Proving the ground-state spin of a C₈H₈ non-Kekulé diradical with one triangle as the repulsion varies

The molecule is C₈H₈, with the SMILES [CH2]C([CH2])=CC=C1C=C1. Its eight carbons, numbered in that order, have one π orbital each, and the eight bonds are 1–2–3, 4–5–6–7–8, 2–4 and 6–8. The Hamiltonian is H = −t Σ hᵢⱼ + U Σ nᵢ↑nᵢ↓ + V Σ (nᵢ − 1)(nⱼ − 1), where hᵢⱼ = Σσ (c†ᵢσ cⱼσ + h.c.) hops along a bond. Here t = 1 and V = 1 on the bonds, so energies are in units of t.

E(S) is the finite model's lowest energy with eight electrons and total spin S. Which spin is lowest at each point of 0.5 ≤ U ≤ 2?

Lower bounds are rounded down, intervals where the spin is proved are rounded inwards, and those that contain a crossing outwards. Percentages come from the printed intervals.

The Hückel levels are −2.243, −1.793, −0.805, 0, 0.435, 1, 1.457 and 1.948, so eight free electrons close a shell below a gap of 0.435. Values on a grid prove nothing in between, but each E is a minimum of functions linear in U, and so is concave. It therefore lies above the chord through any two lower bounds, between their points, and below the straight line ⟨H(U)⟩ of any one trial state, whose slope is that state's number of doubly occupied sites. The lower bounds below come from verified Cholesky factorizations (the numbers of multiplets are 1764 for S = 0 and 2352 for S = 1; 16 s in all), and the lines from the lowest state at each point, rounded upwards.

U | E(0) ≥ | line above E(0) | E(1) ≥ | line above E(1) | other spins ≥
0.5 | −10.1664 | −11.3508 + 2.3691U | −9.8825 | −10.8643 + 1.9638U | −7.8308
1.2 | −8.5990 | −11.1288 + 2.1083U | −8.5779 | −10.6914 + 1.7614U | −6.8605
1.26 | −8.4732 | −11.1005 + 2.0853U | −8.4727 | −10.6693 + 1.7434U | −6.7817
1.4 | −8.1850 | −11.0282 + 2.0309U | −8.2316 | −10.613 + 1.7011U | −6.6005
2 | −7.0970 | −10.2244 + 1.5638U | −7.2666 | −10.2957 + 1.5147U | −5.8704

The lines above E(0) from U = 0.5 and 1.2 meet at U ≈ 0.85123, at a height of −9.3342. The nearest rival chord, under E(1), is at −9.2279 there and clears both ends too, so S = 0 on that whole interval. Between U = 1.4 and 1.26, the chord under E(0) minus the line −10.613 + 1.7011U above E(1) goes from 0.04646 to −0.003586, which gives S = 1 from 1.4 down to 1.271. The points were chosen one at a time, each near the middle of a long stretch that was still open. Using every interval's chords and the lines from its two ends, they decide this much:

point added | proved | share of the range left open
0.5 and 2 | S = 0 on (0.5, 0.95); S = 1 on (1.69, 2) | 49%
1.4 | S = 0 on (0.5, 1.16); S = 1 on (1.31, 2) | 10%
1.2 | S = 0 on (0.5, 1.255); S = 1 on (1.269, 2) | 0.93%
1.26 | S = 0 on (0.5, 1.2608); S = 1 on (1.2619, 2) | 0.073%

The singlet and the triplet cross somewhere in 1.2608 ≤ U ≤ 1.2619. At U = 1.26 their lines' slopes are 2.0853 and 1.7434, so raising U favours the triplet.